Ising sawtooth chain, with J₁, J₂, J₃, J₄ and h

Each cell of an infinite sawtooth chain has spins a and b, each ±1. A prime marks a spin of the previous cell. The energy is the sum over cells of w = J₁aa′ + J₂(ab + ab′) + J₃bb′ + J₄aa′b′ − h(a + b). Bound the least energy per cell, E₀, over all sequences, for (J₁, J₂, J₃, J₄, h) = (3, 2, 1, −2, 2), (9, 5, 4, 8, 5) and (6, 1, 6, 5, 14).

Write a cell (a, b) as U = ++, X = +−, Y = −+ or D = −−. A sequence is a walk v → v′ on 4 states, the last cell, and w(x) is the cost of appending x. For any function u, u(v′) − u(v) telescopes, so E₀ ≥ min [w + u(v′) − u(v)] over all steps. Any cycle's mean cost is an upper bound, and the best u reaches the minimum mean cycle.

For (3, 2, 1, −2, 2), no step is cheaper than appending U to D, so E₀ ≥ −3 − 1 − 2 − 4 = −10. Howard's policy iteration chooses one step p from each state, at first the cheapest. It keeps the best cycle, reroutes the states that miss it, and solves u(v) = w − (cycle mean) + u(v′) along p. The next round takes the steps of least w + u(v′). The table gives each round's p, after rerouting, and its u.

v | w(U) | w(X) | w(Y) | w(D) | p₁ | u₁
U | 2 | 0 | −4 | 2 | Y | 2
X | 0 | 2 | −6 | 4 | Y | 0
Y | 0 | −2 | −2 | 4 | X | 2
D | −10 | −8 | 4 | 14 | U | −4

Round 1: repeating (YX) gives E₀ ≤ −4. Take u = u₁. Then no excess Δ = w + u(v′) − u(v) + 4 is negative:

v | u | Δ(U) | Δ(X) | Δ(Y) | Δ(D)
U | 2 | 6 | 2 | 0 | 0
X | 0 | 6 | 6 | 0 | 4
Y | 2 | 4 | 0 | 2 | 2
D | −4 | 0 | 0 | 14 | 18

Δ vanishes along D → U → D, which repeats (UD), so E₀ = −J₁ − J₃ = −4. The only other such cycle, (XY), shares no state with it, so there is no residual entropy. Now vary h ≥ 0 alone. As E₀ is concave, certificates at the crossings and limits (not shown) prove the whole table.

a ground state | E₀ | range
(XYD) | (2h − 14)/3 | 0 ≤ h ≤ 1
(UD) | −4 | 1 ≤ h ≤ 4
(UY) | −h | 4 ≤ h ≤ 6
(U) | 6 − 2h | h ≥ 6

For (9, 5, 4, 8, 5), no step is cheaper than appending Y to U, so E₀ ≥ −9 − 10 + 4 − 8 = −23.

v | w(U) | w(X) | w(Y) | w(D) | p₁ | u₁
U | 21 | 13 | −23 | −11 | Y | 0
X | −13 | −5 | −5 | 23 | U | 6
Y | −13 | −21 | 11 | 23 | X | 4
D | −15 | −7 | −3 | 25 | U | 4

Round 1: repeating (YXU) gives E₀ ≤ −19. Take u = u₁. Then no excess Δ = w + u(v′) − u(v) + 19 is negative:

v | u | Δ(U) | Δ(X) | Δ(Y) | Δ(D)
U | 0 | 40 | 38 | 0 | 12
X | 6 | 0 | 14 | 12 | 40
Y | 4 | 2 | 0 | 30 | 42
D | 4 | 0 | 14 | 16 | 44

Δ vanishes along X → U → Y → X, which repeats (UYX), so E₀ = (−J₁ − 2J₂ − J₃ − 3J₄ − 2h)/3 = −19. No other cycle ties. A cheapest fault, …(UYX) UYUYX (UYX)…, pays 2 on Y → U. Now vary J₂ alone.

a ground state | E₀ | range
(U) | 11 + 2J₂ | J₂ ≤ −35/2
(UDY) | (2J₂ − 37)/3 | −35/2 ≤ J₂ ≤ −17/2
(UY) | −18 | −17/2 ≤ J₂ ≤ 7/2
(UYX) | (−47 − 2J₂)/3 | 7/2 ≤ J₂ ≤ 31/2
(X) | 5 − 2J₂ | J₂ ≥ 31/2

For (6, 1, 6, 5, 14), no step is cheaper than appending U to D, so E₀ ≥ −6 − 6 + 5 − 28 = −35.

v | w(U) | w(X) | w(Y) | w(D) | p₁ | u₁ | p₂ | u₂
U | −9 | 5 | −7 | 11 | U | 0 | Y | 0
X | −33 | 5 | −7 | 35 | U | −24 | U | −14
Y | −31 | −17 | 15 | 33 | U | −22 | X | −12
D | −35 | 3 | −5 | 37 | U | −26 | U | −16

Gaps are relative to the full range of the energy per cell, from the minimum to the maximum mean cycle, 56.
Round 1: repeating (U) gives E₀ ≤ −9. The worst step, U → Y, gives E₀ ≥ −7 − 22 = −29, a gap of 36%.
Round 2: repeating (YXU) gives E₀ ≤ −19. Take u = u₂. Then no excess Δ = w + u(v′) − u(v) + 19 is negative:

v | u | Δ(U) | Δ(X) | Δ(Y) | Δ(D)
U | 0 | 10 | 10 | 0 | 14
X | −14 | 0 | 24 | 14 | 52
Y | −12 | 0 | 0 | 34 | 48
D | −16 | 0 | 24 | 18 | 56

Δ vanishes along Y → U → Y, which repeats (UY), so E₀ = J₃ − J₁ − J₄ − h = −19. Other cycles, such as (UYX), have no excess either. In all, 4 steps on 3 states lie on such cycles. The largest eigenvalue of their adjacency matrix is the root 1.3247 of x³ − x − 1, whose logarithm, 0.281, is the residual entropy per cell. Now vary h ≥ 0 alone.

a ground state | E₀ | range
(UD) | −12 | 0 ≤ h ≤ 7/2
(UYX) | (−29 − 2h)/3 | 7/2 ≤ h ≤ 14
(UY) | −5 − h | 14 ≤ h ≤ 24
(U) | 19 − 2h | h ≥ 24